A static Holstein distortion of the t–J model on the dimerized chain at n = 3/4

Spin-½ electrons move on an infinite one-dimensional lattice with sites A, B, C and D in each cell, and the operators c are projected so that no site is doubly occupied. Each cell's bonds, with the far end's cell offset in brackets, are of two types:
  α (strong): A–B, C–D, with t = 1, J = 1
  β (weak): B–C, D–A(1), with t = 0.3, J = 0.09
Each site has two bonds.

  H = Σ_bonds [−t T_ij + J(S_i·S_j − (1/4) n_i n_j)],

with T_ij = Σ_σ (c†_iσ c_jσ + h.c.), n_i = n_i↑ + n_i↓ and S_i the spin at i. There are n = 3/4 electrons per site, or 3 per cell, and e is the ground-state energy per site. A static distortion adds u n_i to H on A and D, and subtracts it on B and C, at an elastic cost Ku² per site, with |u| ≤ 4. For which K does the minimum of Φ = e(u) + Ku² provably lie at u ≠ 0, and where?

Bounds on e, Φ and |u| are rounded outwards (lower ones down, upper ones up), and the limits on K down. Gaps come from the printed numbers.

Lower bounds come from Anderson's argument. In a symmetry-averaged state equivalent terms have equal means, so one cell of H − μ Σ n_i has the same mean as any cluster operator h with the same total coefficient for each type of term. That mean is at least the lowest level of h over all particle numbers. All sites are equivalent. At u ≠ 0 only the symmetries that keep the distortion count, so some types split. The coefficients are optimized on the sites A0 B0 C0 D0 A1, and then on A0 B0 C0 D0 A1 B1 C1 D1 A2, there with T_ij and S_i·S_j allowed on further pairs, in 6 s a point. Sites are named by position, so B1 is site B of cell 1. Upper bounds are from matrix-product states of bond dimension up to 56. The gap between the two is given relative to the energy 0.4679 that the undistorted trial state gains over uncorrelated sites, filled at random. At u = 0 these have energy −0.0766.

At u = 0, with sites numbered from 1 as listed, the coefficients on five sites, at μ = 0.06, round to
  h = −0.76 T_12 − 1.24 T_34 − 0.48 T_23 − 0.12 T_45 + 0.99 S_1·S_2 + 1.01 S_3·S_4 + 0.25 S_2·S_3 − 0.07 S_4·S_5 + 0.1 n_1 n_2 − 0.6 n_3 n_4 − 0.195 n_2 n_3 + 0.15 n_4 n_5 − 0.06 n_1 − 0.13 n_2 + 0.14 n_3 − 0.02 n_4 − 0.17 n_5.
With 0, 1, 2, … electrons the lowest levels are about 0.00, −1.34, −2.25, −2.398, −2.397, −2.29. The proved minimum gives e ≥ [−2.3983 + 0.06 × 3]/4 ≥ −0.5546. A separate certificate, not shown, has less rounded coefficients, and its own minimum over all particle numbers gives −0.5544.

At u = 2, the coefficients on five sites, at μ = 1.48, round to
  h = −0.95 T_12 − 1.05 T_34 − 0.3 T_23 − 0.3 T_45 + 0.56 S_1·S_2 + 1.44 S_3·S_4 + 0.09 S_2·S_3 + 0.09 S_4·S_5 − 0.47 n_1 n_2 − 0.03 n_3 n_4 − 0.0225 n_2 n_3 − 0.0225 n_4 n_5 + 0.68 n_1 + 0.61 n_4 − 0.25 n_5 − 3.33 n_2 − 3.63 n_3.
The levels are about 0.00, −4.04, −7.50, −7.993, −7.989, −7.967. The proved minimum gives e ≥ [−7.9933 + 1.48 × 3]/4 ≥ −0.8884. A separate certificate with less rounded coefficients gives −0.8877.

The table's other lower bounds, including all those on 9 sites, come from separate certificates that are not shown. Unless stated otherwise, what follows uses the better lower bound in each row.
u | lower bound, 5 sites | lower bound, 9 sites | upper bound | gap
0 | −0.5544 | −0.5474 | −0.5445 | 0.62%
0.25 | −0.5754 | −0.5563 | – | –
0.5 | −0.6000 | −0.5800 | −0.5780 | 0.43%
1 | −0.6783 | −0.6581 | −0.6565 | 0.34%
1.5 | −0.7780 | −0.7578 | −0.7563 | 0.32%
2 | −0.8877 | −0.8676 | −0.8661 | 0.32%
2.5 | −1.0027 | −0.9826 | −0.9811 | 0.32%
3 | −1.1206 | −1.1006 | −1.0990 | 0.34%
4 | −1.3614 | −1.3414 | – | –

The lattice distorts if some trial state has Φ below the lower bound at u = 0:
  u = 0.5: (−0.5474 + 0.5780)/0.5² proves it for K < 0.122
  u = 1: (−0.5474 + 0.6565)/1² proves it for K < 0.109
  u = 1.5: (−0.5474 + 0.7563)/1.5² proves it for K < 0.092
  u = 2: (−0.5474 + 0.8661)/2² proves it for K < 0.079
  u = 2.5: (−0.5474 + 0.9811)/2.5² proves it for K < 0.069
  u = 3: (−0.5474 + 1.0990)/3² proves it for K < 0.061
So u ≠ 0 for every K < 0.122. The bound from five sites would reach K < 0.102. If the trial energy at u = 0 were exact, the limit would be 0.134.

A symmetry reverses u, and e is concave in u since H is linear in it. So between grid points e lies above the chords of the lower bounds. At K = 0.098 the best trial state has Φ ≤ −0.6565 + 0.098 × 1² ≤ −0.5585.
range of u | slope of the chord | Φ is at least | verdict
0 to 0.25 | −0.0356 | −0.5507 | excluded
0.25 to 0.5 | −0.0948 | −0.5556 | excluded
0.5 to 1 | −0.1562 | −0.5642 | possible
1 to 1.5 | −0.1994 | −0.5602 | possible
1.5 to 2 | −0.2196 | −0.5373 | excluded
2 to 2.5 | −0.23 | −0.4756 | excluded
2.5 to 3 | −0.236 | −0.3701 | excluded
3 to 4 | −0.2408 | −0.2186 | excluded
Solving for the crossings, and rounding outwards, leaves 0.55 ≤ |u| ≤ 1.15.

At K = 0.067, u = 1.5 gives Φ ≤ −0.6055, which leaves 1.33 ≤ |u| ≤ 1.85. At K = 0.2, u = 0 gives Φ ≤ −0.5445, which leaves |u| ≤ 0.24. At K = 0.6, u = 0 gives Φ ≤ −0.5445, which leaves |u| ≤ 0.11.